Exactly solvable pieces for the spin-3/2 Heisenberg model on the Cairo pentagonal lattice, J = (1, 1)

Spins 3/2 sit on the infinite Cairo pentagonal lattice (the dual of the tiling 3².4.3.4). Its 2D cell has six sites (A1, A2, B1 to B4), and B2(0,−1) is B2 shifted by (0,−1) cells. Each cell's ten bonds form two symmetry classes:
class 1, J₁ = 1: A1–B1, A1–B2(0,−1), A1–B3, A1–B4, A2–B1(1,0), A2–B2, A2–B3, A2–B4(1,1) (making a connected net)
class 2, J₂ = 1: B1–B2, B3–B4(1,0) (making dimers)
H = Σ J Sᵢ·Sⱼ counts each bond once, with ħ = 1. Bound the ground-state energy per site, e.

Decimal bounds are rounded outwards (lower ones down, upper ones up). Gaps and percentages come from the printed numbers.

Let cₖ be the mean of ⟨S·S⟩ over class k. The classes have 4/3 and 1/3 bonds per site, so e = (4/3)c₁ + (1/3)c₂. An operator inequality on a small piece, averaged over its symmetry copies, constrains c₁ and c₂ in any state. Minimizing e under such constraints gives a lower bound. A piece's sites are numbered as listed, and a sum of spins shares its letter with its quantum number.

Single bonds allow −15/4 ≤ c₁, c₂ ≤ 9/4, so e ≥ −25/4, with the optimum c = (−15/4, −15/4).

Stars.
(a) On the three-arm star {B1, A1, B2, A2(−1,0)}, K = S₂+S₃+S₄ and T = S₁+K give S₁·K = (1/2)T(T+1) − (1/2)K(K+1) − 15/8, with minimum −33/4 at (K, T) = (9/2, 3) (next −27/4 at (7/2, 2), then −21/4 at (5/2, 1)). Its bonds 1–2, 1–4 (class 1) and 1–3 (class 2) give 2c₁ + c₂ ≥ −33/4, which the last optimum's −45/4 violates.
(b) On the four-arm star {A1, B1, B3, B4, B2(0,−1)}, K = S₂+S₃+S₄+S₅ and T = S₁+K give S₁·K = (1/2)T(T+1) − (1/2)K(K+1) − 15/8, with minimum −21/2 at (K, T) = (6, 9/2) (next −9 at (5, 7/2), then −15/2 at (4, 5/2)). Its four bonds of class 1 give 4c₁ ≥ −21/2, which the last optimum's −15 violates.
By (a) and (b), e = (1/3)(2c₁ + c₂) + (1/6)(4c₁) ≥ −11/4 − 7/4 = −9/2, now at c = (−21/8, −3).

Trial states give upper bounds.
Point the spins in a plane, with A1 at 0°, A2 at 90°, B1 at 135°, B2 at 315°, B3 at 225°, B4 at 225°, and turn them by 180° and 180° per cell along the two axes. Then c₁ = (9/4)cos 135° and c₂ = (9/4)cos 180°, so e ≤ −2.8713.
Put B1, B2, B3 and B4 down and A1 and A2 up in every cell. Then 8 of 8 and 0 of 2 bonds are antiparallel, so c = (−9/4, 9/4) and e ≤ −9/4 = −2.25.
On each antiparallel bond, with i up and j down, now apply exp(−2iθ SˣᵢSʸⱼ), and write s = sin θ, u = cos θ. These gates commute, and a partner of spin S shortens a site's mean spin by u^(2S). Summing 2S over a site's partners gives m = 12 (A1, A2) and 6 (B1, B2, B3, B4). With g = uᵐ⁻¹, a gated bond's ⟨S·S⟩ is multiplied by gᵢgⱼ + s(gᵢ + gⱼ), and any other's by u^(2S) for each partner that its ends don't share:
  c₁ = −(9/4)u¹⁶ − (9/4)su⁵ − (9/4)su¹¹
  c₂ = (9/4)u¹²
At s = 0.14, c ≈ (−2.5028, 1.9980) and e ≤ −2.6710.

Each row keeps the pieces above it, except in the last column. Gaps run from the exact fractions above to the −2.8713 of the coplanar state, relative to its magnitude.
pieces added | inequalities kept for these pieces (the strongest for each left side) | e ≥ | gap | e ≥ from these and single bonds
single bonds | 4 | −6.2500 | 118% | −6.2500
stars | 3 | −4.5000 | 57% | −4.5000
Of the inequalities kept in all rows together, one isn't printed above, as no bound in the table needs it.

So −4.5000 ≤ e ≤ −2.8713. The coplanar state, with c ≈ (−1.5910, −2.25), leaves slack 2.8180 in (a) and 4.1360 in (b). Multiplied by 1/3 and 1/6, that is 58% and 42% of the gap of 1.6287. With e ≤ −2.8713, the inequalities above force −2.625 ≤ c₁ ≤ −1.215; c₂ ≤ 1.887.